Forces and potentials from energy bounds for ¹A₁, ³E and ³A₁ in H₅³⁺ (square pyramid, R = 3 bohr)

Two electrons move in the continuum around fixed nuclei: H(1) is the apex of a square pyramid with every edge R, and H(2), H(3), H(4) and H(5) go round its base, where R = 3. In atomic units Ĥ = h₁ + h₂ + 1/r₁₂, with h = −∇²/2 − 1/r_H(1) − 1/r_H(2) − 1/r_H(3) − 1/r_H(4) − 1/r_H(5). Energies omit the nuclear repulsion, 8·1/3 + 2·1/4.243 ≈ 3.138. The point group is C4v, with H(1) at (0, 0, 1.70) and H(2) at (2.12, 0, −0.42) and the others placed by symmetry. In each of the sectors ¹A₁ (totally symmetric), ³E (transforming like x) and ³A₁, the levels are E₀ ≤ E₁ ≤ …, with each multiplet counted once. What does an enclosure of E₀ prove about the exact state?

Bounds are rounded outwards (lower ones and ρ down, upper ones up), and the factor 2λ + 2c − s is rounded up. Relative widths come from the printed numbers.

Certified lower bounds on the levels of h include −2.0481 (1a₁), −1.7030 (1e), −1.6348 (2a₁), −1.4565 (1b₁), −1.1735 (3a₁) and −1.0726 (4a₁). Their sums bound the levels of Ĥ, as the repulsion is positive. Bazley's projection, 1/r₁₂ ≥ (Q r₁₂ Q)⁻¹ with Q spanned by the pairs of 30 orbitals, restores part of it:

sector | some low configurations without repulsion | Bazley's E₀ ≥ | Bazley's E₁ ≥
¹A₁ | (1a₁)² −4.0962, 1a₁ 2a₁ −3.6829, (1e)² −3.4060 | −3.6628 | −3.2369
³E | 1a₁ 1e −3.7511, 1e 2a₁ −3.3378, 1e 1b₁ −3.1595 | −3.4331 | −3.0218
³A₁ | 1a₁ 2a₁ −3.6829, 1a₁ 3a₁ −3.2216, 1a₁ 4a₁ −3.1207 | −3.3426 | −2.9120

A normalized ψ of K correlated Gaussians has λ = ⟨Ĥ⟩ and r = (Ĥ − λ)ψ. Even with half its kinetic energy, h is certified to stay above −2.7. So with T the electrons' kinetic energy and any s > 0, Ĥ + c ≥ (T + s)/2 for c = 5.4 + s/2. Given ρ ≤ E₁ and μ ≥ ⟨r|(Ĥ + c)⁻¹|r⟩, the weighted Temple inequality bounds λ − E₀ by ε = μ(ρ + c)/(ρ − λ). Where Bazley's bound on E₀ is closer, ε is the distance to that. The part χ of ψ orthogonal to the exact state lies above ρ and has ⟨χ|Ĥ − E₀|χ⟩ ≤ ε, so ‖χ‖² ≤ b = ε/(ρ − λ) and ⟨χ|T|χ⟩ ≤ τ = 2ε + (2λ + 2c − s)b. By hydrogen's inequality ⟨χ|1/r|χ⟩ ≤ ‖χ‖‖∇χ‖, its 1/r₁₂ is at most √(bτ), and its Σ1/r over both electrons twice that. For an operator A ≥ 0, √⟨A⟩ obeys the triangle inequality, so the exact mean lies between the two values (√⟨ψ|A|ψ⟩ ± √⟨χ|A|χ⟩)², once the larger is divided by 1 − b. Each step is rounded outwards, with μ covering the rounding of λ, and each ± has one more unit in its last digit for the rounding of the root before it. Each Σ1/r is averaged over equivalent centres.

¹A₁ has ρ = −3.237, s = 1 and c = 5.9. Some smaller bases give:

K | λ | μ | ε | b | τ | √(T in ψ) ± √τ | exact T
16 | −3.6517 | 0.00362 | 0.0111 | 0.0268 | 0.116 | 0.897 ± 0.342 | [0.3, 1.6]
32 | −3.65300 | 0.000563 | 0.00361 | 0.00868 | 0.0376 | 0.899 ± 0.195 | [0.49, 1.21]
64 | −3.653212 | 6.79×10⁻⁵ | 0.000435 | 0.00105 | 0.00455 | 0.8989 ± 0.0676 | [0.69, 0.94]

At K = 128 (96 s), λ = −3.6532351 and μ = 7.62×10⁻⁶. Rounding up, ε = 0.0000488, b = 0.0000488/0.4162351 = 0.000118, τ = 2·0.0000488 + 3.50·0.000118 = 0.000511 and √(bτ) = 0.000246.

A | mean in ψ | its root ± √(bound in χ) | exact mean | relative width
T | 0.80802 | 0.8989 ± 0.0228 | [0.767, 0.850] | 10%
1/r₁₂ | 0.39122 | 0.6255 ± 0.0158 | [0.371, 0.412] | 10%
Σ1/r_H(1) | 1.11779 | 1.0573 ± 0.0223 | [1.071, 1.166] | 8.5%
Σ1/r_H(2) | 0.93367 | 0.9663 ± 0.0223 | [0.891, 0.978] | 9.3%

³E has ρ = −3.022, s = 1 and c = 5.9. Some smaller bases give:

K | λ | μ | ε | b | τ | √(T in ψ) ± √τ | exact T
16 | −3.4253 | 0.00541 | 0.0078 | 0.0194 | 0.0923 | 1.040 ± 0.305 | [0.5, 1.9]
32 | −3.42738 | 0.000996 | 0.00572 | 0.0142 | 0.0676 | 1.041 ± 0.261 | [0.6, 1.8]
64 | −3.42774 | 0.000156 | 0.00111 | 0.00274 | 0.0131 | 1.042 ± 0.116 | [0.85, 1.35]

At K = 128 (47 s), λ = −3.427796 and μ = 2.44×10⁻⁵. Rounding up, ε = 0.000174, b = 0.000174/0.405796 = 0.000429, τ = 2·0.000174 + 3.95·0.000429 = 0.00205 and √(bτ) = 0.000938.

A | mean in ψ | its root ± √(bound in χ) | exact mean | relative width
T | 1.08525 | 1.0418 ± 0.0454 | [0.99, 1.19] | 18%
1/r₁₂ | 0.30896 | 0.5558 ± 0.0308 | [0.275, 0.345] | 23%
Σ1/r_H(1) | 0.93104 | 0.9649 ± 0.0435 | [0.84, 1.02] | 19%
Σ1/r_H(2) | 0.97274 | 0.9863 ± 0.0435 | [0.88, 1.07] | 20%

³A₁ has ρ = −2.912, s = 1 and c = 5.9. Some smaller bases give:

K | λ | μ | ε | b | τ | √(T in ψ) ± √τ | exact T
16 | −3.3344 | 0.00277 | 0.0082 | 0.0195 | 0.0972 | 1.083 ± 0.313 | [0.5, 2.0]
32 | −3.33545 | 0.000517 | 0.00365 | 0.00862 | 0.0430 | 1.083 ± 0.209 | [0.76, 1.69]
64 | −3.335648 | 8.58×10⁻⁵ | 0.000606 | 0.00144 | 0.00716 | 1.0826 ± 0.0848 | [0.99, 1.37]

At K = 128 (100 s), λ = −3.3356795 and μ = 1.27×10⁻⁵. Rounding up, ε = 0.0000896, b = 0.0000896/0.4236795 = 0.000212, τ = 2·0.0000896 + 4.13·0.000212 = 0.00106 and √(bτ) = 0.000475.

A | mean in ψ | its root ± √(bound in χ) | exact mean | relative width
T | 1.17212 | 1.0826 ± 0.0327 | [1.10, 1.25] | 13%
1/r₁₂ | 0.33262 | 0.5767 ± 0.0219 | [0.307, 0.359] | 16%
Σ1/r_H(1) | 1.46674 | 1.2111 ± 0.0310 | [1.39, 1.55] | 11%
Σ1/r_H(2) | 0.84342 | 0.9184 ± 0.0310 | [0.78, 0.91] | 15%

The total energy E is E₀ ∈ [λ − ε, λ] plus the centres' own [3.1380, 3.1381]. The virial theorem gives the force on a uniform stretch, −R dE/dR = E + ⟨T⟩:

state | E | E + ⟨T⟩ | dE/dR | the frame tends to
¹A₁ | [−0.5153, −0.5151] | [0.2517, 0.3349] | [−0.112, −0.083] | expand
³E | [−0.2900, −0.2896] | [0.7000, 0.9004] | [−0.301, −0.233] | expand
³A₁ | [−0.1978, −0.1975] | [0.9022, 1.0525] | [−0.351, −0.300] | expand

The exact means are ordered (with overlapping ones in braces) as follows.
T: ¹A₁ < {³E, ³A₁}
1/r₁₂: {³E, ³A₁} < ¹A₁
Σ1/r_H(1): ³E < ¹A₁ < ³A₁
Σ1/r_H(2): {³A₁, ³E, ¹A₁}